A donor in an oblate valley and a parabolic well

The masses along x, y and z are 1, 1 and 0.5. In effective atomic units H = ½p_x² + ½p_y² + p_z² + 9z² − 1/r. Enclose E, the second level with L_z = m = 0 and even parity under z → −z, in the 3D continuum.

Bounds are rounded outwards (lower ones down, upper ones up). Gaps and percentages come from the printed numbers.

Without the attraction the spectrum starts at E₀ = 3, the zero-point energy of the well.

Lowering every inverse mass to 1 and dropping the harmonic term leaves a Coulomb level with n = 2, so E ≥ −1/(2·1·2²) ≥ −0.1250.

To prove E ≥ ε, show that H − ε has at most one negative eigenvalue. For a share t of the kinetic energy, write H − ε = [t(p² + λ²)/2 − 1/r] + W. The bracket is diagonal in the Sturmians, which are Coulomb functions with the common exponent λ and ⟨1/r⟩ = 1. Its entries are tλn − 1, with n = radial nodes + ℓ + 1, so only the first few are negative. W is a sum of squares ‖Xψ‖². Projecting each Xψ on a few Sturmians can only lower it, and leaves a finite matrix (Bazley–Fox).

Take t = 1, λ = 0.4 and ε = 1.4199, so that W = 0.5|p_z − 3iz|² + 4.5z² + 0.0001 in this sector, where |X|² means X†X. Drop the last term, which is positive. Let c₁ to c₈ be ψ's coefficients on (nℓ) = 1s, 2s, 3s, 3d, 4s, 4d, 5s, 5d. The bracket is nonnegative on all others, and on these it gives
  −0.6c₁² − 0.2c₂² + 0.2c₃² + 0.2c₄² + 0.6c₅² + 0.6c₆² + c₇² + c₈².
Projected on n ≤ 3, the term in |p_z − 3iz|² adds
  66.62250(c₁ − 2.198588c₂ + 1.843712c₃ + 2.588284c₄ − 0.5561372c₅ − 1.078502c₆ + 0.01258622c₇ + 0.02106078c₈)²
  + 162.7285(c₂ − 2.527045c₃ − 1.407156c₄ + 2.216242c₅ + 2.668811c₆ − 0.6572822c₇ − 1.099843c₈)².
The term in z² adds
  70.31250(c₁ − (3√2/2)c₂ + √3 c₃ + √6 c₄ − (1/2)c₅ − c₆)²
  + 175.7813(c₂ − √6 c₃ − (4√3/5)c₄ + (3√2/2)c₅ + (9√2/5)c₆ − (√10/5)c₇ − (2√7/5)c₈)².
The sum has the diagonal 136, 977, 2531, 1528, 1629, 2447, 142, 395. Eliminating c₈ down to c₁ gives the pivots 395, 1.36, 146, 1.21, 16.9, 0.424, −8.1e-4, 25.1. With only one negative pivot, E ≥ 1.4199.

Now every square is projected on n ≤ N + 1 and ℓ ≤ max ℓ + 1. The upper bound is Rayleigh–Ritz's on n ≤ N, with its own λ, and both are checked in interval arithmetic.
N | max ℓ | functions | λ | t | lower | upper | gap/binding | seconds, given λ
2 | 1 | 2 | 1.8 | 0.19 | 2.40 | 10.9 | 52 | 0.06
3 | 2 | 4 | 1.7 | 0.17 | 2.48 | 5.3 | 17 | 0.05
5 | 4 | 9 | 1.7 | 0.13 | 2.61 | 4.0 | 8.5 | 0.06
7 | 6 | 16 | 2 | 0.084 | 2.70 | 3.41 | 4.3 | 0.06
10 | 9 | 30 | 2 | 0.063 | 2.779 | 3.17 | 2.4 | 0.1
14 | 13 | 56 | 2.5 | 0.039 | 2.819 | 2.98 | 0.98 | 0.1
20 | 17 | 108 | 3 | 0.028 | 2.8293 | 2.898 | 0.42 | 0.1
28 | 21 | 198 | 4 | 0.017 | 2.8321 | 2.865 | 0.20 | 0.2
40 | 27 | 378 | 5 | 0.011 | 2.8331 | 2.845 | 0.073 | 0.5
55 | 35 | 684 | 6 | 0.0085 | 2.8333 | 2.8362 | 0.018 | 2
The binding energy obeys 0.1638 ≤ E₀ − E ≤ 0.1667, and relative gaps use its lower end. The earlier lower bounds fall short of the best upper one by 1810% (heaviest mass) and 865% (the worked projection).

At N = 28 and ε = 2.8321, W = 0.4915(p_x² + p_y²) + 0.9915|p_z − 3iz|² + 0.0765z² + 0.0064. Without the term in p_x² + p_y², the bound is −0.4; without |p_z − 3iz|², the bound is 2.39; without z², the bound is 2.819.

Keeping only the lowest angular momenta, at N = 28 and the same λ, with t searched afresh:
max ℓ | its weight in ψ at N = 55 (uncertified) | lower | upper
0 | 0.2802 | 2.52 | 8.5
2 | 0.2569 | 2.65 | 4.8
4 | 0.1837 | 2.73 | 3.79
6 | 0.1166 | 2.781 | 3.38
8 | 0.0698 | 2.816 | 3.17

The best Ritz function's moments (uncertified) are ⟨1/r⟩ ≈ 0.321, ⟨x² + y²⟩ ≈ 21.9, ⟨z²⟩ ≈ 0.166, ⟨p_x² + p_y²⟩ ≈ 0.308 and ⟨p_z²⟩ ≈ 1.50.

Other levels, bounded the same way:
sector | level | lower | upper | level − E ≥ | ≤
m = 1, even in z | 1 | 2.7919 | 2.7942 | −0.0443 | −0.0391
m = 0, even in z | 1 | 2.09907 | 2.09908 | −0.73713 | −0.73422

Varying the coefficient of z²:
coefficient of z² | E₀ | binding at least | at most
1.44 | 1.2 | 0.15397 | 0.15446
5.76 | 2.4 | 0.1580 | 0.1639
9 | 3 | 0.1638 | 0.1667